Be₃He¹³⁺ as a chain with a short middle bond: a two-sided bound from Temple's inequality, with the next level bounded by Sturmians

An electron moves around these fixed nuclei, with positions (x, y, z) in bohr:
  1: charge 2 at (0, 0, −0.922)
  2: charge 4 at (0, 0, −0.402)
  3: charge 4 at (0, 0, −0.002)
  4: charge 4 at (0, 0, 0.518)
E is the ground-state energy. In atomic units, without the constant repulsion between the nuclei, H = −∇²/2 + V, where V is the sum over the nuclei of −(charge)/(distance from the nucleus). Write Δ for ∇².
A variational calculation with many Gaussians gives E ≈ −28.390 (computed). It guides the search, but the proof does not rely on it. The task is to bound E from both sides, without a basis set. Proved bounds are rounded outwards at each step, and the window comes from the printed bounds.

Let E₁ be the next level among states that are even in x and y, as the lowest one is. On these states (H − E)(H − E₁) ≥ 0, as no level lies between. For a trial state with mean ⟨H⟩ < E₁ and variance σ² = ⟨H²⟩ − ⟨H⟩², that gives
  ⟨H⟩ − σ²/(E₁ − ⟨H⟩) ≤ E ≤ ⟨H⟩ (Temple's inequality).
E₁ may be replaced by a proved lower bound that is still above ⟨H⟩, but not by a variational estimate, which is too high. So first bound E₁ from below.

Let T = (k² − ∇²)/2. By the Birman–Schwinger principle, H has as many levels below −k²/2 as −kT⁻¹V has eigenvalues above k. For one nucleus of charge Z, that operator's eigenvalues are Z/n, and its eigenfunctions are the Sturmians of shell n, which are hydrogen-like orbitals that all have the exponent k. Keep the shells n ≤ N on each nucleus, and raise its other eigenvalues to Z/(N + 1). In the inner product ⟨f|T|g⟩, that gives
  −kT⁻¹V ≤ C + F,
where the number C is the sum of Z/(N + 1) over the nuclei, and F is the sum of Z(1/n − 1/(N + 1)) times the projection on each shell that is kept. F has finite rank, so its eigenvalues are those of a small matrix of the Sturmians' overlaps. These are polynomials times exponentials, such as (1 + kR) exp(−kR) for two 1s Sturmians a distance R apart. If C plus F's second largest eigenvalue on these states is at most k, then E₁ ≥ −k²/2. Here are the smallest such k, rounded up, as shells are added:
  N | size of the matrix | C | k | F's two largest eigenvalues | −k²/2, rounded down
  1 | 4 | 7.000 | 9 | 2.276, 1.997 | −40.5
  2 | 12 | 4.667 | 7.49 | 3.515, 2.813 | −28.1
  3 | 28 | 3.500 | 6.94 | 4.500, 3.439 | −24.1
At k = 6.94, the condition was verified in interval arithmetic, which proves E₁ ≥ −24.1.

Terms that are alike share a coefficient, and are written as sums:
  Σ is over all the nuclei
  Σ_A is over nucleus 1
  Σ_B is over nucleus 2
  Σ_C is over nucleus 3
  Σ_D is over nucleus 4
  Σ_K is over the pair (2, 3), 0.40 apart
  Σ_L is over the pair (1, 2), 0.52 apart
  Σ_M is over the pair (3, 4), 0.52 apart
Inside a sum, a is the electron's distance from the first nucleus and b from the second. So |∇a| = 1 and Δa = 2/a, and c = ∇a·∇b is the cosine of the angle between the directions to the two nuclei. Also r² = x² + y² + z².

Now take ψ = P, with P a combination of Slater-like functions, so that Hψ = VP − ΔP/2. The variance is the mean square of Hψ/ψ − ⟨H⟩, the deviation of the local energy. The tables of regions show where that is large, but do not steer the search. Each round scans a fixed list of functions, with exponents and constants sized from the variational calculation, skipping any that are nearly combinations of those in use. Of the candidates that do not raise ⟨H⟩ too far, it keeps the one that gives the least σ². The others shown are sampled afterwards, favouring a low σ² or ⟨H⟩ but leaving out near-ties with the one kept. These rounds are only computed, and the last state is then treated rigorously.

Using the computed E, draw an exponent at random near 0.9√(−2E), and round it. Start with equal orbitals on all the nuclei, P = Σ(exp(−6.7a)).
Then ⟨H⟩ ≈ −23.25 and σ² ≈ 350. As ⟨H⟩ is above −24.1, this gives no lower bound yet.

Round 1. The variance comes from these regions:
  region | probability | share of σ² | mean deviation there
  within 0.1 of nucleus 1 | 3% | 52% | 60
  within 0.1 of nucleus 2 | 4% | 8% | 15
  within 0.1 of nucleus 3 | 3% | 8% | 13
  within 0.1 of nucleus 4 | 3% | 13% | 28
  in between | 84% | 19% | −4
  over 0.5 from every nucleus | 3% | under 0.5% | −6
Some of the candidates have these Laplacians:
  f = Σ_M((a + b) exp(−3.35a − 3.35b)), Δf = Σ_M((2/a − 6.7(a + b)/a + 2/b − 6.7(a + b)/b − 13.4(1 + c) + 22.445(1 + c)(a + b)) exp(−3.35a − 3.35b)).
  f = Σ_C(a exp(−10a)), Δf = Σ_C((2/a − 40 + 100a) exp(−10a)).
  f = Σ_K(exp(−3.35a − 3.35b)), Δf = Σ_K((−6.7/a − 6.7/b + 22.445(1 + c)) exp(−3.35a − 3.35b)).
  f = Σ_C(exp(−6.7a)/(1 + a)), Δf = Σ_C((−13.4/(a(1 + a)) + 44.89/(1 + a) − 2/(a(1 + a)²) + 13.4/(1 + a)² + 2/(1 + a)³) exp(−6.7a)).
  f = exp(−6.7√(0.2 + r²)), Δf = (44.89r²/(0.2 + r²) + 6.7r²/((0.2 + r²)√(0.2 + r²)) − 20.1/√(0.2 + r²)) exp(−6.7√(0.2 + r²)).
With the coefficients that minimize σ² for each of the 90 candidates, the results include:
  function | its coefficient | ⟨H⟩ | σ²
  Σ_M((a + b) exp(−3.35a − 3.35b)) | 22 | −25.48 | 40.9
  Σ_C(a exp(−10a)) | 5.5 | −24.83 | 260
  Σ_K(exp(−3.35a − 3.35b)) | 25 | −27.63 | 26.1
  Σ_C(exp(−6.7a)/(1 + a)) | 0.46 | −24.11 | 341
  exp(−6.7√(0.2 + r²)) | 32 | −27.30 | 56.0
Keep Σ_K(exp(−3.35a − 3.35b)). Rounded, P = Σ(exp(−6.7a)) + 20 Σ_K(exp(−3.35a − 3.35b)).
Then ⟨H⟩ ≈ −27.7 and σ² ≈ 26. Temple's correction is about 26/3.6 ≈ 7.2.

Round 2. The variance comes from these regions:
  region | probability | share of σ² | mean deviation there
  within 0.1 of nucleus 1 | under 0.5% | 17% | 45
  within 0.1 of nucleus 2 | 4% | 4% | within ±0.5
  within 0.1 of nucleus 3 | 4% | 6% | −2
  within 0.1 of nucleus 4 | under 0.5% | 2% | 13
  in between | 88% | 71% | 0.1
  over 0.5 from every nucleus | 4% | under 0.5% | −1.7
Some of the candidates have these Laplacians:
  f = r² exp(−6.7√(0.1 + r²)), Δf = (6 + 44.89r⁴/(0.1 + r²) + 6.7r⁴/((0.1 + r²)√(0.1 + r²)) − 46.9r²/√(0.1 + r²)) exp(−6.7√(0.1 + r²)).
  f = z² exp(−10√(0.2 + r²)), Δf = (2 + 100r²z²/(0.2 + r²) + 10r²z²/((0.2 + r²)√(0.2 + r²)) − 70z²/√(0.2 + r²)) exp(−10√(0.2 + r²)).
  f = Σ_M(exp(−3.35a − 3.35b)), Δf = Σ_M((−6.7/a − 6.7/b + 22.445(1 + c)) exp(−3.35a − 3.35b)).
  f = Σ_D(exp(−10a)), Δf = Σ_D((100 − 20/a) exp(−10a)).
  f = Σ_K(a² exp(−6.7b)), Δf = Σ_K((6 − 13.4a²/b + 44.89a² − 26.8ac) exp(−6.7b)).
  f = Σ_K(exp(−3.35a − 6.7b)), Δf = Σ_K((−6.7/a − 13.4/b + 11.2225(5 + 4c)) exp(−3.35a − 6.7b)).
With the coefficients that minimize σ² for each of the 89 candidates, the results include:
  function | its coefficient | ⟨H⟩ | σ²
  r² exp(−6.7√(0.1 + r²)) | 42 | −27.78 | 22.7
  z² exp(−10√(0.2 + r²)) | 400 | −27.70 | 25.7
  Σ_M(exp(−3.35a − 3.35b)) | 18 | −28.13 | 11.6
  Σ_D(exp(−10a)) | −0.37 | −27.64 | 25.5
  Σ_K(a² exp(−6.7b)) | 26 | −28.19 | 10.7
  Σ_K(exp(−3.35a − 6.7b)) | −2.2 | −27.67 | 25.6
Keep Σ_K(a² exp(−6.7b)). Rounded, P = Σ(exp(−6.7a)) + 40 Σ_K(exp(−3.35a − 3.35b)) + 30 Σ_K(a² exp(−6.7b)).
Then ⟨H⟩ ≈ −28.2 and σ² ≈ 11. Temple's correction is about 11/4.1 ≈ 2.7.

Round 3. The variance comes from these regions:
  region | probability | share of σ² | mean deviation there
  within 0.1 of nucleus 1 | under 0.5% | 7% | 31
  within 0.1 of nucleus 2 | 3% | 13% | −2
  within 0.1 of nucleus 3 | 5% | 16% | 2
  within 0.1 of nucleus 4 | under 0.5% | 5% | −20
  in between | 87% | 57% | −0.1
  over 0.5 from every nucleus | 5% | 2% | 1.5
Some of the candidates have these Laplacians:
  f = Σ_B(a exp(−20a)), Δf = Σ_B((2/a − 80 + 400a) exp(−20a)).
  f = Σ_M(exp(−6.7b)/(0.3 + a)), Δf = Σ_M((−13.4/(b(0.3 + a)) + 44.89/(0.3 + a) − 2/(a(0.3 + a)²) + 13.4c/(0.3 + a)² + 2/(0.3 + a)³) exp(−6.7b)).
  f = Σ_C(exp(−6.7a)), Δf = Σ_C((44.89 − 13.4/a) exp(−6.7a)).
  f = z exp(−6.7√(0.1 + r²))/(0.1 + r²), Δf = (−33.5z/((0.1 + r²)√(0.1 + r²)) − 10z/(0.1 + r²)² + 44.89r²z/(0.1 + r²)² + 33.5r²z/((0.1 + r²)²√(0.1 + r²)) + 8r²z/(0.1 + r²)³) exp(−6.7√(0.1 + r²)).
With the coefficients that minimize σ² for each of the 88 candidates, the results include:
  function | its coefficient | ⟨H⟩ | σ²
  Σ_B(a exp(−20a)) | −4.1 | −28.19 | 10.5
  Σ_M(exp(−6.7b)/(0.3 + a)) | 2.7 | −28.26 | 9.25
  Σ_M(exp(−3.35a − 3.35b)) | 14 | −28.25 | 7.15
  Σ_D(exp(−10a)) | 0.80 | −28.20 | 10.3
  Σ_C(exp(−6.7a)) | −1.3 | −28.21 | 10.3
  z exp(−6.7√(0.1 + r²))/(0.1 + r²) | 5.1 | −28.21 | 9.86
Keep Σ_M(exp(−3.35a − 3.35b)). Rounded, P = Σ(exp(−6.7a)) + 30 Σ_K(exp(−3.35a − 3.35b)) + 17 Σ_K(a² exp(−6.7b)) + 10 Σ_M(exp(−3.35a − 3.35b)).
Then ⟨H⟩ ≈ −28.3 and σ² ≈ 7.3. Temple's correction is about 7.3/4.2 ≈ 1.7.

Round 4. The variance comes from these regions:
  region | probability | share of σ² | mean deviation there
  within 0.1 of nucleus 1 | under 0.5% | 15% | 37
  within 0.1 of nucleus 2 | 3% | 15% | −2
  within 0.1 of nucleus 3 | 5% | 6% | 0.2
  within 0.1 of nucleus 4 | under 0.5% | 2% | −5
  in between | 87% | 61% | within ±0.05
  over 0.5 from every nucleus | 5% | 1% | 0.9
Some of the candidates have these Laplacians:
  f = Σ_A(a² exp(−10a)), Δf = Σ_A((6 − 60a + 100a²) exp(−10a)).
  f = z² exp(−6.7√(0.1 + r²))/(0.1 + r²), Δf = (2/(0.1 + r²) − 46.9z²/((0.1 + r²)√(0.1 + r²)) − 14z²/(0.1 + r²)² + 44.89r²z²/(0.1 + r²)² + 33.5r²z²/((0.1 + r²)²√(0.1 + r²)) + 8r²z²/(0.1 + r²)³) exp(−6.7√(0.1 + r²)).
  f = Σ_C(a² exp(−20a)), Δf = Σ_C((6 − 120a + 400a²) exp(−20a)).
  f = Σ_L(exp(−3.35a − 6.7b)), Δf = Σ_L((−6.7/a − 13.4/b + 11.2225(5 + 4c)) exp(−3.35a − 6.7b)).
With the coefficients that minimize σ² for each of the 87 candidates, the results include:
  function | its coefficient | ⟨H⟩ | σ²
  Σ_A(a² exp(−10a)) | 24 | −28.25 | 6.81
  z² exp(−6.7√(0.1 + r²))/(0.1 + r²) | −48 | −28.20 | 4.47
  Σ_C(a² exp(−20a)) | 76 | −28.25 | 6.96
  Σ_L(exp(−3.35a − 6.7b)) | 19 | −28.32 | 4.71
Keep z² exp(−6.7√(0.1 + r²))/(0.1 + r²). Rounded, P = Σ(exp(−6.7a)) + 50 Σ_K(exp(−3.35a − 3.35b)) + 20 Σ_K(a² exp(−6.7b)) + 30 Σ_M(exp(−3.35a − 3.35b)) − 50z² exp(−6.7√(0.1 + r²))/(0.1 + r²).
Then ⟨H⟩ ≈ −28.2 and σ² ≈ 4.5. Temple's correction is about 4.5/4.1 ≈ 1.1.

Round 5. The variance comes from these regions:
  region | probability | share of σ² | mean deviation there
  within 0.1 of nucleus 1 | under 0.5% | 8% | 29
  within 0.1 of nucleus 2 | 2% | 16% | −2
  within 0.1 of nucleus 3 | 5% | 3% | 0.7
  within 0.1 of nucleus 4 | 1% | 2% | −0.9
  in between | 87% | 69% | within ±0.05
  over 0.5 from every nucleus | 5% | 2% | 0.8
Some of the candidates have these Laplacians:
  f = Σ_A(exp(−6.7a)/(1 + a)), Δf = Σ_A((−13.4/(a(1 + a)) + 44.89/(1 + a) − 2/(a(1 + a)²) + 13.4/(1 + a)² + 2/(1 + a)³) exp(−6.7a)).
  f = Σ_D(a² exp(−10a)), Δf = Σ_D((6 − 60a + 100a²) exp(−10a)).
With the coefficients that minimize σ² for each of the 86 candidates, the results include:
  function | its coefficient | ⟨H⟩ | σ²
  Σ_L(exp(−3.35a − 6.7b)) | 22 | −28.31 | 3.01
  Σ_A(exp(−6.7a)/(1 + a)) | −0.82 | −28.23 | 3.31
  Σ_D(a² exp(−10a)) | no gain (meaning under about 1%)
  Σ_C(a exp(−10a)) | no gain
Keep Σ_L(exp(−3.35a − 6.7b)). Rounded, P = Σ(exp(−6.7a)) + 80 Σ_K(exp(−3.35a − 3.35b)) + 37 Σ_K(a² exp(−6.7b)) + 40 Σ_M(exp(−3.35a − 3.35b)) − 60z² exp(−6.7√(0.1 + r²))/(0.1 + r²) + 20 Σ_L(exp(−3.35a − 6.7b)).
Then ⟨H⟩ ≈ −28.31 and σ² ≈ 3.0. Temple's correction is about 3.0/4.2 ≈ 0.71.

Round 6. The variance comes from these regions:
  region | probability | share of σ² | mean deviation there
  within 0.1 of nucleus 1 | under 0.5% | 6% | 19
  within 0.1 of nucleus 2 | 3% | 8% | 1.4
  within 0.1 of nucleus 3 | 5% | 3% | 0.2
  within 0.1 of nucleus 4 | under 0.5% | 9% | −5
  in between | 87% | 71% | −0.1
  over 0.5 from every nucleus | 5% | 3% | 0.9
Some of the candidates have these Laplacians:
  f = Σ_K(exp(−5a − 5b)), Δf = Σ_K((−10/a − 10/b + 50 + 50c) exp(−5a − 5b)).
  f = Σ_B(a² exp(−10a)), Δf = Σ_B((6 − 60a + 100a²) exp(−10a)).
  f = Σ_C(a³ exp(−6.7a)), Δf = Σ_C((12a − 53.6a² + 44.89a³) exp(−6.7a)).
  f = Σ_D(a exp(−10a)), Δf = Σ_D((2/a − 40 + 100a) exp(−10a)).
With the coefficients that minimize σ² for each of the 85 candidates, the results include:
  function | its coefficient | ⟨H⟩ | σ²
  Σ_K(exp(−5a − 5b)) | −19 | −28.353 | 2.06
  Σ_B(a² exp(−10a)) | 120 | −28.356 | 2.14
  Σ_C(a³ exp(−6.7a)) | 21 | −28.311 | 2.96
  Σ_D(a exp(−10a)) | −7.8 | −28.306 | 2.87
Keep Σ_K(exp(−5a − 5b)). Rounded, P = Σ(exp(−6.7a)) + 70 Σ_K(exp(−3.35a − 3.35b)) + 30 Σ_K(a² exp(−6.7b)) + 25 Σ_M(exp(−3.35a − 3.35b)) − 40z² exp(−6.7√(0.1 + r²))/(0.1 + r²) + 20 Σ_L(exp(−3.35a − 6.7b)) − 20 Σ_K(exp(−5a − 5b)).
Then ⟨H⟩ ≈ −28.35 and σ² ≈ 2.1. Temple's correction is about 2.1/4.3 ≈ 0.49.
One more round still finds a gain, but only six rounds were planned, so stop here.

For the last state kept, integration with interval arithmetic on boxes, with separate bounds at the nuclei and far away, gives −28.359 ≤ ⟨H⟩ ≤ −28.342 and σ² ≤ 2.14. Temple's correction is at most 2.14/4.24 ≤ 0.505, which proves −28.864 ≤ E ≤ −28.342, a window of 0.52.